The second [3,1]Pᵉ level of four electrons on a many-valley donor of charge 11, from its neighbours in Z

In an isotropic effective-mass model, four electrons with spin and valley labels are bound to a fixed charge Z = 11. In the continuum and in effective hartree, H = Σᵢ(pᵢ²/2 − 11/rᵢ) + Σᵢ<ⱼ 1/rᵢⱼ. The sector [3,1]Pᵉ has an orbital function of Young symmetry [3,1] (three electrons can share an orbital, but not four), L = 1 and even parity, with multiplets at E₁ ≤ E₂ ≤ …. Separate calculations give lower bounds on Y = E₁ + E₂ for two other values of the attracting charge Z, and for each two orthonormal trial states whose sums have kinetic energy at most T, ⟨Σ1/rᵢ⟩ at least A and repulsion at most B:
Z | Y ≥ | T | A | B
10 | −213.6648 | 213.6092 | 45.4143 | 26.9256
18 | −732.5583 | 732.4800 | 84.3032 | 52.5001
For Z = 11 it's also known that −133.1186 ≤ E₁ ≤ −133.0662.
What do these prove about E₂ at Z = 11, with no new integrals?

Bounds are rounded outwards (lower ones down, upper ones up), with square roots rounded up, and Y/Z² and levels without repulsion down. Gaps come from the printed bounds.

E₂ isn't a minimum over states, but by Ky Fan's principle Y is a minimum over orthonormal pairs (in one component of each multiplet), so each row gives an upper bound T − 11A + B. Shrinking all lengths by s makes that s²T − s(11A − B), whose least value is −(11A − B)²/(4T).
From Z = 10: 11A − B = 472.6317, so Y ≤ −259.0225 as it stands, and Y ≤ −261.4362 at s ≈ 1.1063.
From Z = 18: 11A − B = 874.8351, so Y ≤ −142.3551 as it stands, and Y ≤ −261.2141 at s ≈ 0.5972.

Without repulsion the sector begins with 1s²2p² at −151.25; 1s²2p3p (two levels) at −142.8473, so Y ≥ −(175/72)Z² ≥ −294.0973. Gaps below are measured from −261.4362, relative to the 32.6611 between these two.

1. In lengths 1/Z, H/Z² has a unit attracting charge and a positive repulsion of strength 1/Z. So Y/Z² can only rise as Z falls, and Y ≥ (11/18)² × (−732.5583) ≥ −273.5789, a gap of 37%.
2. A minimum of linear functions of Z is concave, and lies above its chords. As 11 = (7/8)·10 + (1/8)·18, Y ≥ (7/8)(−213.6648) + (1/8)(−732.5583) ≥ −278.5265, a gap of 52%. Even −(175/72)Z² alone would lose (175/72) × 1 × 7 = 17.0 to this chord, against the 17.1 lost here.
3. Likewise Y/Z² is concave in 1/Z. As 1/11 = (35/44)/10 + (9/44)/18, Y ≥ 121[(35/44)(−2.1366480) + (9/44)(−2.2609825)] ≥ −261.6117, a gap of 0.54%.
4. By the dilation above, √(−Y) is a maximum of the linear functions (ZA − B)/(2√T), so it's convex in Z. Then √(−Y) ≤ (7/8) × 14.617278 + (1/8) × 27.065815, and Y ≥ −261.5771, a gap of 0.43%.
5. Its slope never exceeds the limit √(175/72), so Z = 10 alone gives √(−Y) ≤ 14.617278 + 1 × 1.559024, and Y ≥ −261.6728, a gap of 0.72%.

Thus −261.5771 ≤ Y ≤ −261.4362, by step 4. Subtracting the opposite bounds on E₁ gives −128.5109 ≤ E₂ ≤ −128.3176, and E₂ − E₁ ≥ 4.5553. Uncertified, an interpolation of separate variational energies at Z = 4, 6, 10 and 18 gives Y ≈ −261.4539, and step 4 with those energies as inputs gives −261.5172. So of the gap of 0.1409, about 0.0177 is in the borrowed trial states, 0.0633 in the chord and 0.0599 in the given lower bounds.